He⁺ in a spherical cavity with a screening cloud: Temple and Lehmann bounds

In atomic units, H = −½∇² − 2/r + 6 − 8r² acts in the 3D continuum region r < 0.5, with ψ = 0 at r = 0.5. The terms after the first two are the potential of a uniform cloud of charge −2 that fills the ball. Enclose E, the lowest level with ℓ = 1. Levels are counted within that sector.

Bounds, including intermediate ones, are rounded outwards (lower ones down, upper ones up). Gaps and percentages come from the printed numbers.

If E < ρ ≤ E₂, the second level, then (H − E)(H − ρ) ≥ 0. That gives Temple's E ≥ ⟨H⟩ − variance/(ρ − ⟨H⟩) whenever ⟨H⟩ < ρ. The terms 6 − 8r² are at least 4. Removing the wall at r = 0.5 lowers every level, to the Coulomb level n = 1 + 2 = 3, so E₂ ≥ −2²/(2·3²) + 4 ≥ 3.777. A share 0.065 of the kinetic energy holds −2/r above its level n = 2, −0.5/0.065. The other 0.935 sees the empty cavity, whose second level exceeds 119.3, so E₂ ≥ 0.935·119.3 − 0.5/0.065 + 4 ≥ 107.8. The tangent 2/r ≤ (11/32)/r² + 32/11 turns the empty cavity's Bessel order 3/2 into 5/4. That function's second positive zero exceeds 7.372, so E₂ ≥ 7.372²/0.5 − 32/11 + 4 ≥ 109.7. Rounding down, take ρ = 109.

Put r = ½x and write the radial function as r f(x). On 0 < x < 1,
  Hf = [−2x f″ − 8f′ − (4 − 6x + 2x³)f]/x.
The measure is x⁴ dx, and f needs f(1) = 0. The first three basis functions are
  f₁ = 1 − x,  Hf₁ = 4/x + 10 − 6x − 2x² + 2x³
  f₂ = x − x²,  Hf₂ = −8/x + 16 + 10x − 6x² − 2x³ + 2x⁴
  f₃ = x² − x³,  Hf₃ = −20 + 32x + 10x² − 6x³ − 2x⁴ + 2x⁵
i, j | ⟨fᵢ, fⱼ⟩ | ⟨fᵢ, Hfⱼ⟩ | ⟨Hfᵢ, Hfⱼ⟩
1, 1 | 1/105 | 241/630 | 69724/3465
1, 2 | 1/168 | 163/630 | 127103/6930
2, 2 | 1/252 | 712/3465 | 318089/15015
1, 3 | 1/252 | 646/3465 | 157849/9009
2, 3 | 1/360 | 2279/13860 | 402481/18018
3, 3 | 1/495 | 12751/90090 | 125654/5005

Alone, f₁ has ⟨H⟩ = 241/6 ≈ 40.17 and variance 499.5. Subtracting 499.5/68.83 ≈ 7.26 gives E ≥ 32.91.
The 2×2 secular equation 165ε² − 27584ε + 814800 = 0 has roots 38.325 and 128.86 (rounded up), so E ≤ 38.325. Lehmann's vector, which maximizes the Temple bound, is near
  f = 3f₁ − 2f₂ = 3 − 5x + 2x²,
  Hf = 28/x − 2 − 38x + 6x² + 10x³ − 4x⁴,
with ⟨H⟩ = 8039/209 ≈ 38.464 and variance 37.44. Subtracting 37.44/70.54 ≈ 0.531 gives E ≥ 37.933.
The 3×3 secular equation ε³ − 438.601ε² + 48632.8ε − 1.27293e6 ≈ 0 has roots 38.172, 118.13 and 282.31 (rounded up), so E ≤ 38.172. Lehmann's vector is near
  f = 7f₁ + 3f₂ − 6f₃ = 7 − 4x − 9x² + 6x³,
  Hf = 4/x + 238 − 204x − 92x² + 44x³ + 18x⁴ − 12x⁵,
with ⟨H⟩ = 1349159/35295 ≈ 38.2252 and variance 6.108. Subtracting 6.108/70.77 ≈ 0.0863 gives E ≥ 38.1389.

More polynomials close the gap, which is given relative to Δ = E₂ − E ≈ 77.0:
functions | Ritz upper | Temple with Ritz's vector | Lehmann lower | gap/Δ | seconds
1 | 40.2 | 32.9 | 32.9 | 0.095 | 0.002
2 | 38.33 | 37.70 | 37.93 | 0.0052 | 0.003
3 | 38.172 | 38.074 | 38.141 | 4.0e-4 | 0.005
4 | 38.1642 | 38.1615 | 38.1629 | 1.7e-5 | 0.005
6 | 38.16393451 | 38.16393269 | 38.16393360 | 1.2e-8 | 0.008

The lower bound that each floor gives, with three functions (the last is min Hψ/ψ for a polynomial with one node):
floor | ρ | Lehmann
free atom | 3.777 | no bound
shared kinetic energy | 107.8 | 38.1395
inverse-square tangent | 109.7 | 38.1421
local energy | 115.2 | 38.1511
At ρ = 109, raising the lower bound from 38.141 to 38.16393360 closes 74% of the 3-function gap.

The sector's lowest level of H + g/r is concave in g, with slope ⟨1/r⟩. Local-energy bounds put it above 41.918 at g = 1, above 34.362 at g = −1 and below 38.164 at g = 0. The two chords give 3.754 ≤ ⟨1/r⟩ ≤ 3.802.